Saturation field of competing exchange on the square-hexagon-dodecagon lattice with centred hexagons, J = (1, −1, 0.6, 1)

Spins 1/2 sit on the infinite square-hexagon-dodecagon lattice with centred hexagons. Its 2D cell has 14 sites (A1, A2, B1 to B12), and B8(0,1) is B8 shifted by (0,1) cells. Each cell's 30 bonds form four symmetry classes:
class 1, J₁ = 1: B1–B6, B2–B5, B3–B11, B4–B10, B7–B12, B8–B9 (making dimers)
class 2, J₂ = −1: B1–B8(0,1), B2–B3, B4–B7(−1,0), B5–B11, B6–B9(0,1), B10–B12(−1,0) (making dimers)
class 3, J₃ = 0.6: B1–B2, B3–B4, B5–B12, B6–B7, B8–B10, B9–B11 (making dimers)
class 4, J₄ = 1: A1–B1, A1–B2, A1–B5, A1–B6, A1–B7, A1–B12, A2–B3, A2–B4, A2–B8, A2–B9, A2–B10, A2–B11 (spokes, making six-arm stars)
H = Σ J Sᵢ·Sⱼ − h Σ Sᶻᵢ counts each bond once, with ħ = 1. Bound h*, the least h at which the fully polarized state is a ground state.

Bounds are rounded outwards (lower ones down, upper ones up), and a tiny safety margin can shift even round values. Gaps come from the printed bounds.

Let p₁, p₂, p₃, p₄ average the singlet projector Π = 1/4 − S·S by class, and n average ν = 1/2 − Sᶻ. A cell's energy exceeds the polarized state's by −6p₁ + 6p₂ − 3.6 p₃ − 12p₄ + 14hn. Since 0 ≤ Πᵢⱼ ≤ νᵢ + νⱼ, and the antiferromagnetic couplings sum to 6 at A1 and 2.6 at B1, h* ≤ 6.

Give a magnon, or one flipped spin, the amplitudes u = 6, 6, −1, −1, −1, −1, −1, −1, −1, −1, −1, −1, −1, −1 on A1, A2, B1, B2, B3, B4, B5, B6, B7, B8, B9, B10, B11, B12 in every cell. A bond's Π is then (Δu)²/2, and by class Σ(Δu)² is 0, 0, 0 and 12 × 7² = 588. So h* ≥ 588/(2 × 84) = 7/2 = 3.5.

A search for compact bound states of two, three or four magnons found none that beats one magnon.

Spread the coefficients of −6p₁ + 6p₂ − 3.6 p₃ − 12p₄ + 14hn over a cluster to make an operator W, perhaps with added terms whose weights cancel over equivalent places. If W ≥ 0, then summing its symmetry copies shows that no state lies below the polarized one, so h* ≤ h. Here is one of 12 clusters tried with tuned weights, the best trade-off of bound and simplicity in its size range:
I, a triangle with two of its six neighbours and two further sites: A1, B1, B2, B5, B6, B11, B9(0,1)
The table has the best h at which a search by Newton's method certified each, to 0.001, with the number of free weights in brackets.
cluster | sites | equal weights | tuned weights | added pair terms | added three-site terms | gap relative to 3.500 | seconds
I | 7 | 3.702 | 3.501 (3) | 3.501 (5) | 3.501 (6) | 0.029% | 0.9

At h = 3.51, number the sites of I from 1 to 7 and share out these weights evenly:
Π, class 1, total −6: −6 over 2–5, 3–4
Π, class 2, total 6: 6 over 4–6, 5–7
Π, class 3, total −3.6: −3.6 over 2–3
Π, class 4, total −12: −6 over 1–2, 1–3; −6 over 1–4, 1–5
ν, A sites, total 7.02: 7.02 over 1
ν, B sites, total 42.12: 21.1 over 2, 3; 21.02 over 4, 5; 0 over 6, 7
With 1 to 6 flipped spins, W's lowest levels are 0.020, 1.2, 2.5, 8.9, 19, 32, and no other sector of flipped spins goes below the least of them. Interval Cholesky factorization proves W ≥ 0.019 outside the polarized state, where it vanishes, so h* ≤ 3.51. The table's 3.501 comes from a separate certificate at that h, with the weights tuned to seven decimals.

The best upper bound is the table's entry for I with tuned weights, whose certificate isn't printed. So 3.500 ≤ h* ≤ 3.501. The two sides are only 0.001 apart.